How a potential on H polarizes the rest of GeH₃⁺

GeH₃⁺ is trigonal planar, in the yz plane with one bond along z. It has Ge–H = 1.53 Å. Ĥ is the Coulomb Hamiltonian of 6 electrons (28 more are frozen) in 7 orbitals: 5a₁′² 4e′⁴ of Hartree–Fock (RHF) in cc-pVDZ, and the 4 virtual combinations closest to the STO-3G space. Its rounded integrals define a finite-basis problem, not the continuum one. Energies are in Eh, with totals counted from E(RHF) = −2076.761 Eh. The Fock levels are 5a₁′ −0.987 (64% on Ge), 4e′ −0.751 (55% on H), 3a₂″ −0.181 (100% on Ge), 6a₁′ 0.022 (65% on H) and 5e′ 0.203 (56% on Ge). Percentages are uncertified weights of orbitals on sets of like atoms and, below, of vectors in excitations i → a of the RHF determinant (only the largest are listed).

ψ is the lowest of 152 ¹A₁ states (in C₂v), with energy E₀. Let O_b be the number of valence electrons on atom b, in Löwdin-orthogonalized projections of the valence STO-3G functions. Adding −εO_a to Ĥ, where a is one of the H atoms, changes ⟨O_b⟩ by εR_b to first order. Bound R_b, first when b is one of the H atoms, 2 bonds away. Bounds are rounded outwards. Widths are taken from the printed bounds; other table entries, intermediate steps and diagnostics use unrounded values.

As an exception, the self-response's ratio to the uncoupled one comes from the printed numbers. Its range is rounded outwards.

R_b = 2⟨f|K⁻¹|g⟩, where K = Ĥ − E₀, and f and g are the parts of O_aψ and O_bψ orthogonal to ψ. An untimed diagonalization, then verified, supplies ψ and the gap in K ⪰ Δ for each symmetry in which f has a part:
symmetry | states | lowest state | Δ | f consists of | ‖f‖ | ‖g‖ | ⟨f, g⟩
¹A₁ | 151 | 61% 4e′ → 6a₁′ | 0.489 | 42% 4e′ → 5e′ and 31% 4e′ → 6a₁′ | 0.6265 | 0.4368 | −0.0109

For any x and y, with residuals r = f − Kx and s = g − Ky, J = ⟨f, y⟩ + ⟨x, s⟩ is off by ⟨r|K⁻¹|s⟩. As ‖2K⁻¹ − 1/Δ‖ ≤ 1/Δ, R_b lies in 2J + (⟨r, s⟩ ± ‖r‖‖s‖)/Δ (Barnsley–Robinson). With x = y = 0 this is (−0.01089 ± 0.6265×0.4368)/0.489 ≈ [−0.59, 0.54]. Taking x = f/ω, with f's mean excitation energy ω = 0.686, and y likewise, gives −0.0685 + (−0.003977 ± 0.1092×0.06041)/0.489 ≈ [−0.091, −0.063]. Later rows make J stationary in larger spaces: the span of O_cψ over all atoms c, or excitations of the determinant. Widths are relative to the uncertified R_b = −0.0819.
x and y | dimension | ms | 2J | centre shift | ± | R_b | relative width | R_a
x = y = 0 | 0 | 0.8 | 0 | −0.022 | 0.56 | [−0.59, 0.54] | 1380% | [0.00, 1.61]
x ∝ f, y ∝ g | 1 | 0.9 | −0.0685 | −0.0081 | 0.0135 | [−0.091, −0.063] | 34% | [1.144, 1.194]
span of all O_cψ | 2 | 1 | −0.0685 | −0.0094 | 0.013 | [−0.091, −0.064] | 33% | [1.147, 1.195]
singles | 5 | 1 | −0.076 | −0.006 | 0.118 | [−0.20, 0.04] | 293% | [1.07, 1.42]
up to doubles | 34 | 2 | −0.082 | 0.002 | 0.099 | [−0.18, 0.02] | 244% | [1.10, 1.38]
up to triples | 79 | 2 | −0.08179 | −0.00013 | 0.00361 | [−0.0856, −0.0783] | 8.9% | [1.176, 1.187]
up to quadruples | 129 | 2 | −0.08195 | 0.00024 | 0.00147 | [−0.0832, −0.0802] | 3.7% | [1.1773, 1.1813]
up to quintuples | 146 | 2 | −0.0818837 | −0.0000004 | 0.0000167 | [−0.081901, −0.081867] | 0.042% | [1.177989, 1.178038]

The 2 vectors made from the correlated ψ give an interval 7.4 times narrower than the 34 excitations of the determinant.

For all atoms, beside the uncertified sum over uncoupled RHF orbitals:
b | bonds from H | ⟨f, g⟩ | uncoupled | x ∝ f, y ∝ g | span of all O_cψ | up to quintuples | first of all the trial spaces to fix the sign
H | 0 | 0.3925 | 1.092 | [1.144, 1.194] | [1.147, 1.195] | [1.177989, 1.178038] | x ∝ f, y ∝ g
Ge | 1 | −0.3707 | −0.992 | [−1.035, −0.996] | [−1.035, −0.996] | [−1.014286, −1.014204] | x ∝ f, y ∝ g
H (×2) | 2 | −0.0109 | −0.050 | [−0.091, −0.063] | [−0.091, −0.064] | [−0.081901, −0.081867] | x ∝ f, y ∝ g

Alternation of the sign with the number of bonds provably fails at the H 2 bonds away. By the best bounds on R_a, the self-response is 1.07 to 1.08 times the uncoupled one.